Temple and Schur bounds for Cr₂Ni as a triangle

Sites 1, 3 are Cr³⁺ (s = 3/2); site 2 is Ni²⁺ (s = 1). H = Σ J Sᵢ·Sⱼ over 3 bonds (model values, cm⁻¹):
J = 16 on 2–3
J = 10 on 1–2
J = 8 on 1–3
Bound E(S), the lowest energy of total spin S, and find the ground state's spin.

Bounds are rounded outwards (lower ones down, upper ones up), and the squared elements w and the terms of Schur's sum are rounded up. Errors and differences come from the printed numbers.

With S(…) summing spins, H is H₀ = 16 S₂·S₃ + 8 S₁·S(2,3) plus V = 2 S₁·S₂. If S(2,3) has spin a, H₀ has Kambe's levels ε = 4 a(a+1) + 4 S(S+1) − 61. Also 2 S₁·S₂ ≥ −2×1×(3/2 + 1) = −5.

By Weyl, a sector's nth level is at least its nth ε − 5; ρ is this bound for n = 2. Its first Kambe state has ⟨H⟩ = η ≥ E, where each bond of V adds J × projection factors × the dot product of the groups it joins. V's squared elements w to other states follow from 6j symbols, and only nonzero ones are listed. Temple gives E ≥ η − Σw/(ρ − η) if η < ρ. The Schur complement gives E ≥ L if L < ρ and Σ w/(ε − 5 − L) ≤ η − L.

S = 1, 3 multiplets: a = 1/2 at ε = −50, 3/2 at −38, 5/2 at −18.
  η = −50 + 2×(−2/3)×(−5/4) = −145/3, between −48.3334 and −48.3333, and ρ = −43.
  To a = 3/2 at −38: w = 2²×25/18 < 5.556
  Temple: E ≥ −48.3334 − 5.556/5.3333 ≥ −49.376.
  Schur: L = −49.226 works, as 5.556/6.226 ≤ 0.8924 ≤ 0.8926.

S = 0, 1 multiplet: a = 3/2 at ε = −46.
  η = −46 + 2×(4/15)×(−15/4) = −48, which is E.

Diagonalization certifies −48.92573 ≤ E(1) ≤ −48.92572. Errors from that upper end, relative to η − E ≈ −48.3333 + 48.92572 = 0.59242, with Schur and Ritz keeping the lowest Kambe states exactly:
  Weyl: ≥ −55 (1025%)
  Temple: ≥ −49.376 (76%)
  1 state: ≥ −49.226 (51%), ≤ −48.3333 (100%)
  2 states: ≥ −48.92587 (0.025%), ≤ −48.9209 (0.81%)

For other spins Weyl gives E(2) ≥ −39 from a = 1/2, E(3) ≥ −3 from a = 3/2, E(4) ≥ 49 from a = 5/2. So S = 1 is lowest, by between −48 + 48.92572 = 0.92572 and −48 + 48.92573 = 0.92573 cm⁻¹.